Carrying a lower bound's operators from one geometry to the next: two S–S σ bonds and one lone pair of S₄ as a rhombus with sides of 2.05 Å and an angle of 70° at atoms 1 and 3

S₄, as a rhombus with sides of 2.05 Å and an angle of 70° at atoms 1 and 3. We keep 6 electrons in 5 atom-centred combinations of RHF/6-31G* orbitals, and freeze the other 58. They are 1 = sp(S1→S2), 2 = sp(S2→S1), 3 = sp(S1→S4), 4 = sp(S4→S1), 5 = p(S1).

Let a_p and b_p remove an up and a down electron from orbital p, and E_pq = a_p†a_q + b_p†b_q. Then H = Σ h_pq E_pq + ½ Σ (pq|rs) (E_pq E_rs − δ_qr E_ps) is defined by these rounded integrals, with h_pq = h_qp and (pq|rs) = (qp|rs) = (rs|pq). Any others are set to zero. That can drop small repulsion integrals, apart from their mean field, which we add to h. With that and the rounding, this H is only a model of the active space. Energies are in millihartree.
h11 = −2571, h22 = −2093, h33 = −2571, h44 = −2093, h55 = −2361, h12 = −383, h13 = −132, h14 = −103, h23 = −103, h24 = −111, h34 = −383
(11|11) = 548, (11|22) = 349, (11|33) = 467, (11|44) = 289, (11|55) = 444, (22|22) = 568, (22|33) = 289, (22|44) = 262, (22|55) = 274, (33|33) = 548, (33|44) = 349, (33|55) = 444, (44|44) = 568, (44|55) = 274, (55|55) = 479
(12|12) = 18, (13|13) = 40, (14|14) = 4, (15|15) = 33, (23|23) = 4, (24|24) = 3, (25|25) = 2, (34|34) = 18, (35|35) = 33, (45|45) = 2
(11|12) = 35, (11|13) = 17, (11|23) = 8, (11|24) = 3, (11|34) = 16, (22|12) = 39, (22|13) = 27, (22|14) = 8, (22|23) = 10, (22|24) = 4, (22|34) = 17, (33|12) = 16, (33|13) = 17, (33|14) = 8, (33|24) = 3, (33|34) = 35, (44|12) = 17, (44|13) = 27, (44|14) = 10, (44|23) = 8, (44|24) = 4, (44|34) = 39, (55|12) = 12, (55|13) = 5, (55|14) = 2, (55|23) = 2, (55|24) = 3, (55|34) = 12
(12|13) = 10, (12|23) = 4, (12|24) = 2, (12|34) = 4, (13|14) = 3, (13|23) = 3, (13|24) = 3, (13|34) = 10, (14|24) = 2, (14|34) = 4, (15|35) = 6, (23|24) = 2, (24|34) = 2

E₀ is the lowest energy of this finite-basis H for 6 electrons with total spin 0. ⟨H⟩ is linear in the moments γ_pq = ⟨E_pq⟩ and Γ(pq|rs) = ⟨E_pq E_rs⟩ − δ_qr γ_ps, the spin-free one- and two-electron reduced density matrices (RDMs). As H is real, we can take the state to be real, with γ_pq = γ_qp and Γ(pq|rs) = Γ(rs|pq) = Γ(qp|sr). Minimizing ⟨H⟩ over all values of the moments that meet a chosen set of necessary conditions is a semidefinite program, and gives a lower bound (the variational 2-RDM method, or bootstrap).

Our operators are the excitations E_pq, the triplet excitations M_pq = √6 b_p†a_q, the singlet pairs S_pq = b_q a_p + b_p a_q, the triplet pairs T_pq = √6 a_q a_p, the hole pairs S† and T†, and c_p = √2 a_p and c†. The square roots only clear fractions. Averaging a state over all directions of its spin leaves γ and Γ unchanged, so we always do so, for trial states too. Then γ and Γ determine the averages of our operators' products. Normal ordering gives
⟨S_pq†S_rs⟩ = Γ(pr|qs) + Γ(ps|qr)
For holes, add 2δ_pq w_rs + 2δ_rs w_pq − δ_ps w_rq − δ_rq w_ps to each Γ(pq|rs), where w = δ − γ.

The N-representability conditions that we impose are:
- Sum rules, two for the number of electrons and one for the total spin: Σ γ_pp = 6, Σ_r Γ(pq|rr) = 5γ_pq and Σ_r Γ(pr|rq) = −γ_pq.
- Box bounds: 0 ≤ γ_pp ≤ 2, 0 ≤ Γ(pp|qq) ≤ 4, and any other γ is within ±1 and Γ within ±2.
- ⟨A†A⟩ ≥ 0 for each single operator A above.
- The square O†O has ⟨O†O⟩ ≥ 0 for every real combination O of the operators in a chosen basis, so that their moment matrix ⟨A†B⟩ is positive semidefinite. It has a block for each type of operator, and the constant 1 counts as type E. Complete blocks give the P (S, T), Q (S†, T†) and G (E, M) conditions.

This H is small enough to diagonalize, so we do that first. To make a trial state, we take the main kets of the exact lowest state, and optimize and round their amplitudes. This trial state, which we don't normalize, gives an upper bound. In its kets, pq creates the singlet pair a_p†b_q† + a_q†b_p†, and pp creates a_p†b_p†.
ψ = 100|12 34 55⟩ + 83|11 34 55⟩ + 83|12 33 55⟩ + 80|12 44 55⟩ + 80|22 34 55⟩ + 76|11 44 55⟩ + 76|22 33 55⟩ + 64|11 33 55⟩ + 58|22 44 55⟩ − 12|14 22 55⟩ − 12|23 44 55⟩ − 9|13 22 55⟩ − 9|13 44 55⟩ + 7|11 24 55⟩ + 7|24 33 55⟩ − 4|11 22 33⟩ − 4|11 22 34⟩ + 4|11 23 55⟩ − 4|11 33 44⟩ − 4|12 33 44⟩ + 4|14 33 55⟩ − 3|11 22 44⟩ − 3|11 22 55⟩ + 3|13 24 55⟩ − 3|22 33 44⟩ − 3|33 44 55⟩
Its energy is U ≈ −9726.947, and its correlation energy, counted from the determinant of its most occupied natural orbitals, is 23. The orbitals hold 1.01, 0.99, 1.01, 0.99 and 2.00 electrons. By the gap we mean U minus the lower bound, and by a gain or loss a rise or fall of the lower bound. We also solve with complete blocks beforehand, and use that bound and E₀ to judge our progress and decide when to stop.

We start from 51 operators, and add 4 by a quick search that, after each solve, takes the candidate with the highest estimated gain per operator. That gives this basis:
Complete blocks: E, M
Block S†: S11†, S33†, S34†, S55†
The bound is then −9731.43.

At each step we look for single operators or small groups that would rule out the current minimizer, and shortlist them, mainly by cheap estimates that use ψ. We try each candidate by solving again, and keep the one that raises the bound most per operator. Those that we show or work through are picked afterwards: the winner, and a sample that favours large gains and violations. Choices are made before rounding, and ties or very near ties are broken arbitrarily. Gains, losses and computed bounds follow from the rounded gaps, so a very small gain or loss shows as zero. Moments, matrix entries, weights and other diagnostics are each rounded from unrounded values, so they can disagree in the last digits, or show as zero when small. Numbers are computed in floating point unless they are called proved. Proved bounds are rounded outwards, and the windows between them come from the printed numbers, as do percentages. By the minimizer we mean the optimal moments, taken near their analytic centre if they aren't unique.

In tables, O combines the new operators, and perhaps some already in the basis, so that its square has a negative average at the minimizer.

Steps 1 to 6, showing only what we keep:
step | gap | add | O | ⟨O†O⟩ | in ψ | gain
1 | 4.48 | S44† | S44† + 0.9 S55† + 0.8 S34† + 0.2 S11† | −0.038 | 0.022 | 0.70
2 | 3.78 | S12†, S22† | S22† + 0.9 S55† + 0.7 S12† + 0.2 S44† | −0.069 | 0.039 | 1.33
3 | 2.449 | S24† | S55† + 0.2 S24† + 0.1 S22† + 0.1 S44† | −0.0080 | 0.019 | 0.206
4 | 2.243 | S14† | S55† + 0.6 S24† + 0.5 S14† + 0.2 S44† + 0.1 S11† | −0.010 | 0.019 | 0.216
5 | 2.027 | S13†, S23† | S55† + 0.8 S13† + 0.6 S23† | −0.012 | 0.020 | 0.331
6 | 1.696 | T12†, T34† | T12† + T34† | −0.012 | 0.0004 | 0.167

With 9 operators added, the gap is 1.529. We stop here, and accept this gap against the 0.889 that complete blocks would leave. We try removing each operator in turn, and drop 14 that add little. We keep these, with a gap of 1.625:
Block E: all but E55
Block M: M11, M12, M21, M22, M23, M24, M32, M33, M34, M41, M43, M44
Block S†: all but S15†, S25†, S35† and S45†
Block T†: T12†, T34†

The dual solution is a certificate: it writes ⟨H⟩ as the bound plus nonnegative terms, such as weighted squares. A term's slack is its value in ψ, so the slacks add up to the gap and show where the bound, or ψ, falls short. In a tight certificate, an operator's square can therefore have a large weight only if the operator nearly annihilates ψ. A certificate's split into squares isn't unique, so squares that we quote in different places can come from different splits.

The sum-of-squares certificate for the conditions that we chose, rounded to rational numbers and verified in exact arithmetic, proves E₀ ≥ −9728.572. These are some of its main squares:
weight | operator | slack
190 | E44 + 0.46 E34 − 0.42 E43 − 0.57 + … | 0.20
166 | E22 + 0.47 E12 − 0.43 E21 − 0.48 + … | 0.19
87 | M11 + 0.45 M22 + 0.39 M21 + 0.38 M33 + … | 0.05
62 | M33 + 0.47 M44 + 0.35 M43 − 0.28 M34 + … | 0.09
The operator E44 − E43 takes an electron from the antibonding combination of sp(S4→S1) and sp(S1→S4), φ4 − φ3 (where φ_p is orbital p), which holds only 0.03 electrons. So its square averages to only 0.071 in ψ, against 1.4 for E44 alone.
The operator E22 − E21 takes an electron from the antibonding combination of sp(S2→S1) and sp(S1→S2), φ2 − φ1, which holds only 0.03 electrons. So its square averages to only 0.071 in ψ, against 1.4 for E22 alone.
The operator M11 + M21 puts an electron into the bonding combination of sp(S1→S2) and sp(S2→S1), φ1 + φ2, which already holds 1.98 electrons. So its square averages to only 0.060 in ψ, against 1.8 for M11 alone.

With the trial state, we have proved −9728.572 ≤ E₀ ≤ −9726.946, a window of 1.626, or 7.1% of ψ's correlation energy. Our earlier diagonalization gave E₀ ≈ −9727.058, so the lower bound is off by 1.514 and the upper by 0.112.

The next geometry: two S–S σ bonds and one lone pair of S₄ as a rhombus with sides of 2.05 Å and an angle of 85° at atoms 1 and 3. We number each geometry's orbitals to match the last as well as we can, by their names, integrals and mean-field density, and carry each operator over by those numbers. H now has these integrals:
h11 = −2615, h22 = −2062, h33 = −2615, h44 = −2062, h55 = −2371, h12 = −389, h13 = −156, h14 = −68, h23 = −68, h24 = −8, h34 = −389
(11|11) = 570, (11|22) = 363, (11|33) = 473, (11|44) = 282, (11|55) = 450, (22|22) = 576, (22|33) = 282, (22|44) = 219, (22|55) = 276, (33|33) = 570, (33|44) = 363, (33|55) = 450, (44|44) = 576, (44|55) = 276, (55|55) = 480
(12|12) = 20, (13|13) = 43, (14|14) = 2, (15|15) = 36, (23|23) = 2, (25|25) = 2, (34|34) = 20, (35|35) = 36, (45|45) = 2
(11|12) = 39, (11|13) = 20, (11|23) = 5, (11|24) = −3, (11|34) = 13, (22|12) = 40, (22|13) = 21, (22|14) = 3, (22|23) = 3, (22|24) = −3, (22|34) = 10, (33|12) = 13, (33|13) = 20, (33|14) = 5, (33|24) = −3, (33|34) = 39, (44|12) = 10, (44|13) = 21, (44|14) = 3, (44|23) = 3, (44|24) = −3, (44|34) = 40, (55|12) = 13, (55|13) = 5, (55|14) = 2, (55|23) = 2, (55|24) = −2, (55|34) = 13
(12|13) = 9, (12|23) = 2, (12|34) = 2, (13|34) = 9, (14|34) = 2, (15|25) = 2, (15|35) = 8, (35|45) = 2

As before, we first diagonalize H, solve with complete blocks, and make a trial state:
ψ = 100|12 34 55⟩ + 83|12 44 55⟩ + 83|22 34 55⟩ + 82|11 34 55⟩ + 82|12 33 55⟩ + 75|11 44 55⟩ + 75|22 33 55⟩ + 65|22 44 55⟩ + 62|11 33 55⟩ − 9|11 23 55⟩ − 9|11 24 55⟩ − 9|14 33 55⟩ − 9|24 33 55⟩ − 4|11 22 33⟩ − 4|11 22 34⟩ − 4|11 33 44⟩ − 4|12 33 44⟩ + 4|13 22 55⟩ + 4|13 44 55⟩ + 4|14 22 55⟩ + 4|23 44 55⟩ − 3|11 22 44⟩ + 3|13 24 55⟩ − 3|22 33 44⟩ − 2|11 22 55⟩ − 2|33 44 55⟩
Its energy is U ≈ −9806.710, and its correlation energy, counted from the determinant of its most occupied natural orbitals, is 21. The orbitals hold 1.00, 1.01, 1.00, 1.01 and 2.00 electrons, each rounded separately.

With the same 50 operators, the bound is −9808.381 and the gap is 1.671. This is what removing some of them would lose, for the last H and for this one:
operator | loss before | loss now
E12 | 2.43 | 1.35
E33 | 1.281 | 1.50
E41 | 0.934 | 0.658
E54 | 0.102 | 0.025
M24 | 0.096 | 0.140
S22† | 1.060 | 0.530
S23† | 0.380 | 0.294
T34† | 0.198 | 0.074

If a square averages to −v at the minimizer, forcing it up to zero should raise the bound by about kv²/2, where k is its stiffness. A new operator often gains more than that, since it allows other squares too. One extra solve gives the stiffness of every square: 1/k = gᵀ(∇²Φ)⁻¹g, where g is the gradient of that average with respect to the independent moments, and Φ = −μ Σ log det is the interior-point solver's barrier, summed over the blocks and scalar inequalities, at the central path's point with μ = gap/200.

Step 1. The gap is 1.671. We try 19 candidates, and show 8.
Slack in each block or other part of the certificate, leaving out any that rounds to zero: E 0.89, M 0.40, S† 0.34, T† 0.04.
Terms with most slack, taking at most one from each block: the square of E22 − 0.87 E33 − 0.82 E44 + 0.73 E11 + … with weight 88 has 0.37; the square of S55† + 0.36 S12† + 0.33 S11† + 0.32 S33† + … with weight 62 has 0.28; the square of M33 − 0.72 M11 − 0.5 M22 + 0.47 M43 + … with weight 31 has 0.27.
(a) The minimizer has Γ(14|55) = 0.0054 (0.0085 in ψ; coefficient 4 in ⟨H⟩, counting every term with this moment) and γ14 = 0.0063 (0.0042 in ψ; coefficient −136 in ⟨H⟩). For A = S15† and B = S45†,
⟨A†A⟩ = 2 − γ11 − γ55 + Γ(11|55) + Γ(15|51) = 0.001
⟨A†B⟩ = −γ14 + Γ(14|55) + Γ(15|54) = −0.0067, ⟨B†B⟩ = 2 − γ44 − γ55 + Γ(44|55) + Γ(45|54) = 0.002
So O = A + 0.9B has ⟨O†O⟩ = −0.0094, against 0.00090 in ψ.
Adding S15† and S45† would give the enlarged matrix the lowest eigenvalue −0.0048, whose eigenvector's square has stiffness 3000, which suggests a gain of 0.035. They gain 0.034, though neither helps alone.
(b) The minimizer has Γ(14|55) = 0.0054 (0.0085 in ψ; coefficient 4 in ⟨H⟩). For A = S15†, B = S45† and C = S25†,
⟨A†A⟩ = 2 − γ11 − γ55 + Γ(11|55) + Γ(15|51) = 0.001
⟨A†B⟩ = −γ14 + Γ(14|55) + Γ(15|54) = −0.0067, ⟨B†B⟩ = 2 − γ44 − γ55 + Γ(44|55) + Γ(45|54) = 0.002
⟨A†C⟩ = −γ12 + Γ(12|55) + Γ(15|52) = 0.000, ⟨B†C⟩ = −γ24 + Γ(24|55) + Γ(25|54) = 0.003, ⟨C†C⟩ = 2 − γ22 − γ55 + Γ(22|55) + Γ(25|52) = 0.003
So O = A + B − 0.4C has ⟨O†O⟩ = −0.012, against 0.0015 in ψ.
Adding S15†, S25† and S45† would give eigenvalue −0.0053 and stiffness 3800, so we expect 0.053. They gain 0.062, though none of them helps alone.
Gains from other candidates: M13 → 0.061; M14 → 0.068; T13† → 0.113; T15†, T35† and T45† → 0.024; T15† and T45† → 0.016; T24† → 0.004.
We keep T13†, which puts a triplet pair into sp(S1→S2) and sp(S1→S4). To see why T34† and T13† go together, note that T34†|11 23 55⟩ = −T13†|12 34 55⟩. These kets have amplitudes −9 and 100 in ψ, so they cancel in T34† − 0.09 T13†. Its square averages to 0.0018 in ψ, against 0.011 for T34† alone. The new certificate has T13† in the square of T34† − 0.87 T12† − 0.15 T13†, with weight 36, and its cross terms with T13† supply 9.2 of the coefficient 10 of Γ(11|23) in ⟨H⟩.

Step 2. The gap is 1.558. We try 20 candidates, and show 9.
The off-diagonal moments that lower the minimizer's energy most, relative to ψ, are Γ(13|13) = −0.014 (−0.002 in ψ; coefficient 43 in ⟨H⟩), Γ(15|15) = −0.031 (−0.020 in ψ; coefficient 36 in ⟨H⟩) and Γ(35|35) = −0.029 (−0.020 in ψ; coefficient 36 in ⟨H⟩).
add | lowest eigenvector of the enlarged matrix | eigenvalue −v | eigenvector's square in ψ | k | kv²/2 | gain
M13 | 0.7 M33 + 0.4 M43 − 0.3 M34 + 0.2 M13 + … | −0.0022 | 0.0024 | 11000 | 0.027 | 0.078
M25, M51, M54 | 0.7 M51 − 0.7 M54 + 0.03 M25 | −0.0071 | 0.0039 | 1500 | 0.038 | 0.030
M31 | 0.5 M11 − 0.5 M12 − 0.4 M34 + 0.4 M31 + … | −0.0046 | 0.0039 | 3800 | 0.040 | 0.084
M42 | 0.6 M12 + 0.4 M34 − 0.3 M33 + 0.3 M42 + … | −0.0030 | 0.0024 | 6600 | 0.030 | 0.060
S15†, S35† | 0.7 S35† + 0.7 S15† | −0.0015 | 0.00044 | 11000 | 0.012 | 0.015
S15†, S45† | 0.7 S15† + 0.7 S45† | −0.0059 | 0.00050 | 5600 | 0.10 | 0.074
T14†, T24† | 0.9 T34† + 0.4 T12† + 0.2 T14† + 0.1 T24† + … | −0.00058 | 0.00049 | 57000 | 0.010 | 0.026
T15†, T45† | 0.8 T15† + 0.7 T45† | −0.0054 | 0.0015 | 6400 | 0.093 | 0.057
T25†, T35† | 0.8 T35† + 0.7 T25† | −0.0026 | 0.0015 | 4200 | 0.014 | 0.015
We keep M31, which moves an electron from sp(S1→S2) to sp(S1→S4) and flips its spin. The operator M31 + M41 puts an electron into the bonding combination of sp(S1→S4) and sp(S4→S1), φ3 + φ4, which already holds 1.98 electrons. So its square averages to only 0.069 in ψ, against 1.6 for M31 alone. The new certificate has M31 in the square of M11 + 0.68 M33 + 0.47 M44 − 0.35 M12 + 0.12 M31 + 0.09 M41 + …, with weight 68, and its cross terms with M31 supply 17 of the coefficient 18 of Γ(12|13) in ⟨H⟩.

With 2 operators added, the gap is 1.474. We stop here, and accept this gap against the 0.816 that complete blocks would leave. We try removing each operator in turn, and drop E25 and E53, which add little. The gap is then 1.502.

The sum-of-squares certificate for the conditions that we chose, rounded to rational numbers and verified in exact arithmetic, proves E₀ ≥ −9808.213. These are some of its main squares:
weight | operator | slack
177 | E22 + 0.49 E12 − 0.48 E21 − 0.63 + … | 0.15
161 | E44 + 0.5 E34 − 0.47 E43 − 0.58 + … | 0.16
100 | M33 + 0.71 M11 + 0.57 M22 + 0.47 M44 + … | 0.08
44 | M11 + 0.51 M21 + 0.38 M44 − 0.36 M12 + … | 0.05
The operator E22 − E21 takes an electron from the antibonding combination of sp(S2→S1) and sp(S1→S2), φ2 − φ1, which holds only 0.02 electrons. So its square averages to only 0.053 in ψ, against 1.4 for E22 alone.

With the trial state, we have proved −9808.213 ≤ E₀ ≤ −9806.710, a window of 1.503, or 7.2% of ψ's correlation energy. Our earlier diagonalization gave E₀ ≈ −9806.755, so the lower bound is off by 1.458 and the upper by 0.045.

Here is a summary, with the gap that each H has if we give it the final basis, or complete blocks:
angle in degrees | gap at first | added | dropped | kept | gap then | with the final basis | with complete blocks
70 | 4.48 | 9 | 14 | 50 | 1.625 | 1.824 | 0.889
85 | 1.671 | 2 | 2 | 50 | 1.502 | 1.502 | 0.816